When does the finite-range well r²(1 − r⁶)² first bind in two dimensions, |m| = 1? Pointwise and averaged bounds

Take H = −∇² − g v(r) (ħ = 1, mass ½) in the continuum in two dimensions, with v(r) = r²(1 − r⁶)² for r < 1 and v = 0 beyond. Bound states with |m| = 1 appear at g = g₁, g₂, …. Write the radial function at zero energy as r f, and bound g₁ by iterating from f₀ = 1. Compare the start 1 − 2r/3, and the case of |m| = 2.

Bounds are rounded outwards (lower ones down, upper ones up), and Temple's parameter ρ is rounded down. Errors and gaps come from the printed numbers.

Let h = Gf be the bounded solution of −h″ − 3h′/r = v f on r ≤ 1 with h′(1) = −2h(1), which joins on to the radial function 1/r outside. G has a positive kernel and eigenvalues 1/gⱼ, so g₁ lies between the extremes of f/Gf for any positive f (Collatz–Wielandt). Put fₙ₊₁ = Gfₙ.

v f₀ = r² − 2r⁸ + r¹⁴
f₁ = 9/160 − r⁴/24 + r¹⁰/60 − r¹⁶/288
f₀/f₁ has its minimum 1/(9/160) = 160/9 ≈ 17.778 at r = 0, and has its maximum 1/(1/36) = 36 at r = 1. Indeed f₀ − (160/9)f₁ = r⁴(60 − 24r⁶ + 5r¹²)/81 ≥ 0.
v f₁ = 9r²/160 − r⁶/24 − 9r⁸/80 + r¹²/10 + 9r¹⁴/160 − 113r¹⁸/1440 + 17r²⁴/720 − r³⁰/288
f₂ = 11971/4659200 − 3r⁴/1280 + r⁸/1920 + 3r¹⁰/3200 − r¹⁴/2240 − r¹⁶/5120 + 113r²⁰/633600 − 17r²⁶/524160 + r³²/313344
f₁/f₂ has its minimum (9/160)/(11971/4659200) = 262080/11971 ≈ 21.893 at r = 0, and has its maximum (1/36)/(499/418880) = 104720/4491 ≈ 23.318 at r = 1. Then f₃ is found in the same way, but not written out.

G is symmetric, so aᵢ₊ⱼ = ∫₀¹ r³ v fᵢ fⱼ dr depends only on i + j, and each aₖ/aₖ₊₁ is a Rayleigh quotient above g₁.
a₀ = 1/6 − 1/6 + 1/18 = 1/18 ≈ 0.05555556
a₁ = 3/320 − 1/240 − 3/320 + 1/160 + 1/320 − 113/31680 + 17/20160 − 1/9792 = 499/209440 ≈ 0.002382544, a₀/a₁ = 104720/4491 ≈ 23.31775
a₂ ≈ 0.00010456183, a₁/a₂ = 177484320/7789189 ≈ 22.78598
a₃ ≈ 4.6000425×10⁻⁶, a₂/a₃ ≈ 22.73062
a₄ ≈ 2.0243108×10⁻⁷, a₃/a₄ ≈ 22.72399

Temple's inequality needs a number ρ ≤ g₂. Here Tr G = ∫₀¹ r v dr/2 = 9/160 = 0.05625, so g₁ ≤ a₁/a₂ ≤ 22.79 gives g₂ ≥ 1/(9/160 − 1/22.79) ≥ 80.8. With ρ = 80.8, g₁ ≥ (ρaₖ₊₁ − aₖ)/(ρaₖ₊₂ − aₖ₊₁) if the numerator is positive, and k = 0 gives about 0.136954/0.00606605. The row for fₙ gives the extremes of fₙ₋₁/fₙ, and then Temple's lower and Rayleigh's upper bound from the unrounded moments up to a₂ₙ, each pair with its relative gap.

iterate | least ratio | greatest | gap/g₁ | Temple | Rayleigh | gap/g₁
f₁ | 17.7 | 36.0 | 81% | 22.57 | 22.786 | 0.95%
f₂ | 21.89 | 23.32 | 6.3% | 22.7213 | 22.72400 | 0.012%
f₃ | 22.60 | 22.786 | 0.82% | 22.723022 | 22.723064 | 0.00018%

A validated node count gives 22.7230479 < g₁ < 22.7230480, and g₂ ≈ 178.8. Measured from the middle of that interval, the last step divided the least ratio's error by 6.8 and Rayleigh's by 59. Knowing g₂ ≥ 178 would raise Temple's bound at f₂ to 22.723022, and cut its error from 0.0077% to 0.00011%.

Starting instead from f₀ = 1 − 2r/3:
v f₀ = r² − 2r³/3 − 2r⁸ + 4r⁹/3 + r¹⁴ − 2r¹⁵/3
f₁ = 183/5984 − r⁴/24 + 2r⁵/105 + r¹⁰/60 − 4r¹¹/429 − r¹⁶/288 + 2r¹⁷/969
f₀/f₁ has an interior minimum just above 22.16 at r ≈ 0.69, and has its maximum 1/(183/5984) = 5984/183 ≈ 32.699 at r = 0. Then f₂ is found in the same way, but not written out.
a₀ = 1/6 − 4/21 + 1/18 − 1/6 + 8/39 − 4/63 + 1/18 − 4/57 + 1/45 = 1114/77805 ≈ 0.01431785
a₁ ≈ 0.0006294847, a₀/a₁ ≈ 22.74534
a₂ ≈ 0.00002770101, a₁/a₂ ≈ 22.72425
So a₁/a₂ gives g₁ ≤ 22.7243, an error of 0.0055% instead of 0.28%, and f₁/f₂ lies between 22.692 and 22.97, a gap of 1.2% instead of 6.3%.

For |m| = 2, the radial function is r²f, −h″ − 5h′/r = v f with h′(1) = −4h(1), and aᵢ₊ⱼ = ∫₀¹ r⁵ v fᵢ fⱼ dr. From f₀ = 1:
v f₀ = r² − 2r⁸ + r¹⁴
f₁ = 9/320 − r⁴/32 + r¹⁰/70 − r¹⁶/320
f₀/f₁ has its minimum 1/(9/320) = 320/9 ≈ 35.556 at r = 0, and has its maximum 1/(9/1120) = 1120/9 ≈ 124.44 at r = 1. Indeed f₀ − (320/9)f₁ = r⁴(70 − 32r⁶ + 7r¹²)/63 ≥ 0.
v f₁ = 9r²/320 − r⁶/32 − 9r⁸/160 + 43r¹²/560 + 9r¹⁴/320 − 141r¹⁸/2240 + 23r²⁴/1120 − r³⁰/320
f₂ = 74601/130457600 − 9r⁴/10240 + r⁸/3072 + 9r¹⁰/22400 − 43r¹⁴/141120 − 9r¹⁶/102400 + 47r²⁰/358400 − 23r²⁶/873600 + r³²/368640
f₁/f₂ has its minimum (9/320)/(74601/130457600) = 407680/8289 ≈ 49.183 at r = 0, and has its maximum (9/1120)/(109/806400) = 6480/109 ≈ 59.450 at r = 1.
a₀ = 1/8 − 1/7 + 1/20 = 9/280 ≈ 0.03214286
a₁ = 9/2560 − 1/384 − 9/2240 + 43/10080 + 9/6400 − 47/17920 + 23/33600 − 1/11520 = 109/201600 ≈ 0.0005406746, a₀/a₁ = 6480/109 ≈ 59.44954
a₂ ≈ 9.71176111×10⁻⁶, a₁/a₂ ≈ 55.67215
a₃ ≈ 1.76438966×10⁻⁷, a₂/a₃ ≈ 55.04318
a₄ ≈ 3.21280823×10⁻⁹, a₃/a₄ ≈ 54.91737
Tr G = 9/320 = 0.028125 and g₁ ≤ a₁/a₂ ≤ 55.68 allow ρ = 98.3. Temple's quotient at f₂ is about (7.63219×10⁻⁶)/(1.39380×10⁻⁷), so the moments give 54.75 ≤ g₁ ≤ 54.918, while f₁/f₂ lies between 49.1 and 59.5. These gaps are 0.31% and 19% of the node count's g₁ ≈ 54.88.